Bosons at fillings 2/3, 2 and 6 of the lowest Landau level, between two metal gates and a contact force

Spinless bosons on the infinite plane are confined to the lowest Landau level, with ν particles per flux quantum. Lengths are in magnetic lengths. Metal planes lie at distance 1.5 on both sides. The pair potential is v(r) = 0.5 Σⱼ (−1)ʲ/√(r² + 9j²), summed over all integers j, with transform v̂(k) = 0.5 × 2π tanh(1.5k)/k. A contact force adds the pseudopotential V₀ = 1. We bound ε, the least interaction energy per particle less the uniform mean field, in this projected model.

Bounds are rounded outwards: lower ones and their terms down, and upper ones (the trial states' energies) up. Gaps and percentages come from the printed numbers.

The guiding centres Rⱼ have a structure factor s = ⟨|Σⱼ exp(ik·Rⱼ)|²⟩/N ≥ 0, averaged over angles and without the mean density's peak. Write x = k² and [f] = ∫s f exp(−x/2) dx. A particle has on average aₘ = 2ν − 2(−1)ᵐ + [Lₘ] ≥ 0 partners of relative angular momentum m, with Laguerre's Lₘ(x). The statistics make aₘ = 0 for odd m. With U = 1 + v̂/(4π), ε = ε₀ + [U]/2, where ε₀ = −½∫U exp(−x/2) dx = −1.211, rounded down. Since s ≥ 0, any W ≤ U has [W] ≤ [U]. A certificate is a W whose moment the constraints bound from below. Interval arithmetic proves each inequality for all x > 0.

ν = 2/3.
W = 1.14L₀ + 0.01L₁ = 1.15 − 0.01x ≤ U

x | 0.5 | 1 | 2 | 4 | 6 | 10 | 15
U | 1.278 | 1.226 | 1.172 | 1.124 | 1.102 | 1.079 | 1.065
W | 1.145 | 1.140 | 1.130 | 1.110 | 1.090 | 1.050 | 1.000

So [W] = 2.26 − 2.3ν + 1.14a₀, and ε ≥ −1.211 + 0.363 = −0.848.

ν = 2.
W = −0.196L₁ + 0.025L₃ = −0.171 + 0.121x + 0.075x²/2 − 0.025x³/6 ≤ U

x | 0.5 | 1 | 2 | 4 | 7.4 | 10 | 15
U | 1.278 | 1.226 | 1.172 | 1.124 | 1.092 | 1.079 | 1.065
W | −0.102 | −0.017 | 0.188 | 0.646 | 1.089 | 0.622 | −3.981

So [W] = 0.342 + 0.342ν, and ε ≥ −1.211 + 0.513 = −0.698.

ν = 6. Use the same certificate.

So [W] = 0.342 + 0.342ν, and ε ≥ −1.211 + 1.197 = −0.014.

From above, a condensate with one vortex in each cell of area 2π has ε = νΣU(G²) exp(−G²/2), over nonzero reciprocal vectors. The triangular lattice's first shells, of six each, have G² = 4π/√3 times 1, 3 and 4, where U = 1.093, 1.054 and 1.046. The table sums all shells, unrounded. Laughlin's 1/p state has aₘ = 0 for m < p, so its energy is at most the largest that the constraints then allow.

State | ν = 2/3 | ν = 2 | ν = 6
triangular vortex lattice | 0.12 | 0.35 | 1.05
square vortex lattice | 0.14 | 0.40 | 1.19
domains of Laughlin's 1/2 and a vortex lattice | −0.10 (lattice at ν = 1) | 0.62 (lattice at ν = 9/4) | –

Optimized lower bounds follow, first from the pair constraints up to a given m, and last with one group of them left out.

Constraints | ν = 2/3 | ν = 2 | ν = 6 | Time
s ≥ 0 alone | −1.22 | −1.22 | −1.22 | –
m ≤ 1 | −0.85 | −1.22 | −1.22 | 0.01 s
m ≤ 3 | −0.85 | −0.70 | −0.02 | 0.03 s
m ≤ 5 | −0.85 | −0.66 | 0.03 | 0.03 s
m ≤ 7 | −0.85 | −0.66 | 0.03 | 0.04 s
m ≤ 11 | −0.85 | −0.65 | 0.04 | 0.05 s
m ≤ 15 | −0.85 | −0.65 | 0.04 | 0.07 s
m ≤ 19 | −0.85 | −0.65 | 0.04 | 0.08 s
m ≤ 19 without the statistics' zeros | −0.85 | −1.22 | −1.22 | –
m ≤ 19 without aₘ ≥ 0 | −0.92 | −0.69 | 0.01 | –

With gaps relative to |ε₀|:
At ν = 2/3, −0.848 ≤ ε ≤ −0.10 (62%).
At ν = 2, −0.65 ≤ ε ≤ 0.35 (83%).
At ν = 6, 0.04 ≤ ε ≤ 1.05 (83%).

The first amplitudes at the relaxations' optima are uncertified, and 0 means under 0.0005.

m | 0 | 2 | 4 | 6
pseudopotential Vₘ | 1.25 | 0.0258 | 0.00739 | 0.00279
ν = 2/3: aₘ with pair constraints | 0 | 4.84 | 1.55 | 0
ν = 2: aₘ with pair constraints | 3.03 | 13.55 | 0 | 12.36
in the best trial state | 4.64 | 12.26 | 0 | 17.14
ν = 6: aₘ with pair constraints | 12.30 | 38.12 | 0 | 46.07
in the best trial state | 13.92 | 36.79 | 0 | 51.43